Randomly cut springs in a harmonic kagome bilayer: the zero-point energy

Atoms of mass 1 on the infinite kagome bilayer (one layer directly above the other) have one displacement x each. A site has 4 in-plane bonds and 1 interlayer bond. A bond costs ½K(x_i − x_j)², with K = 2 (in-plane) and 1 (interlayer). Independently, with probability 1/4, each bond is removed.
Bound the quantum ground-state energy per atom, e, with ħ = 1.

Bounds and ranges, including those in percent, are rounded outwards (lower ends down, upper ends up). Gaps and other percentages come from the printed bounds.

Let ξ = 1 or 0 be the factor on a bond's stiffness, so that ξ_k = ⟨ξᵏ⟩ = 3/4 for every k ≥ 1. With D the force-constant matrix in mass-weighted coordinates, e = ½ tr √D per atom. This is 1.44496 to 1.44499 if every ξ = 1, and 0 if every ξ = 0. It is jointly concave in the ξ's and, as a trace norm, jointly convex in their square roots. By Jensen's inequality, the uniform crystal with ξ = 3/4 gives e ≤ 1.252, and that with ξ = 9/16 = ⟨√ξ⟩² gives e ≥ 1.083. The latter is also the energy of two pure domains, up to rounding.

At most μ₀ = 1 mode per atom can have ω > 0. The moments μ_k = tr Dᵏ per atom are sums over closed walks on the springs. Staying on one has the weight K(1/m_i + 1/m_j), and stepping to another at the same atom ±K/m. Using one bond j times brings a factor ξ_j:
μ₁ = 9ξ₁ = 27/4
μ₂ = 34ξ₂ + 64ξ₁² = 123/2
μ₃ = 132ξ₃ + 720ξ₁ξ₂ + 304ξ₁³ = 2529/4
μ₄ = 520ξ₄ + 3712ξ₁ξ₃ + 2016ξ₂² + 7424ξ₁²ξ₂ + 544ξ₁⁴ = 55329/8
μ₅ = 2064ξ₅ + 18240ξ₁ξ₄ + 21600ξ₂ξ₃ + 49760ξ₁²ξ₃ + 52960ξ₁ξ₂² + 38560ξ₁³ξ₂ − 3840ξ₁⁵ = 628659/8

Now 2e sums ω over the modes, and μ_k sums ω²ᵏ. By Hölder's inequality, e ≤ ½√(μ₀μ₁) ≤ 1.2991 and e ≥ ½√(μ₁³/μ₂) ≥ 1.1181. Polynomials that are nonnegative for ω ≥ 0 and have no odd power beyond ω, summed over the modes, do better:
(ω − 2)²(ω − 3.5)²(ω² + 11ω + 37.25) = ω⁶ − 39.5ω⁴ + 850.3125ω² − 2329.25ω + 1825.25 ≥ 0, so 4658.5e ≤ 1825.25μ₀ + 850.3125μ₁ − 39.5μ₂ + μ₃, or e ≤ 1.2382.
ω(ω − 3)⁴(ω³ + 12ω² + 52.2ω + 86.4) = ω⁸ − 37.8ω⁶ + 567ω⁴ − 5103ω² + 6998.4ω ≥ 0, so 13996.8e ≥ 5103μ₁ − 567μ₂ + 37.8μ₃ − μ₄, or e ≥ 1.1829.

Such polynomials with n double roots need the moments up to μ_2n, and the best roots are Gauss nodes. The moments are exact, from an expansion in the fluctuations of ξ with the listed number of terms.
n | μ_2n/μ_(2n−1) | terms | e ≥ | e ≤ | gap/upper bound | seconds from n − 1 to n
2 | 10.9 | 162 | 1.194 | 1.236 | 3.4% | 0.003
3 | 11.7 | 1482 | 1.2128 | 1.2276 | 1.2% | 0.01
4 | 12.1 | 12935 | 1.2185 | 1.2255 | 0.57% | 0.04
5 | 12.3 | 109390 | 1.2209 | 1.2247 | 0.31% | 0.6
6 | 12.5 | 909720 | 1.22199 | 1.22431 | 0.19% | 7
In all, 1.22199 ≤ e ≤ 1.22431.

The random mixture lies 12.7% to 13.0% above two pure domains. At other probabilities, with n = 5:
probability | μ₁ | μ₂ | e ≥ | e ≤ | excess over domains
0.1 | 8.1 | 82.44 | 1.35926 | 1.36168 | 4.5% to 4.8%
0.5 | 4.5 | 33 | 0.9374 | 0.9511 | 29.7% to 31.7%
0.75 | 2.25 | 12.5 | 0.5368 | 0.5430 | 48.5% to 50.4%
0.9 | 0.9 | 4.04 | 0.22823 | 0.22865 | 57.9% to 58.3%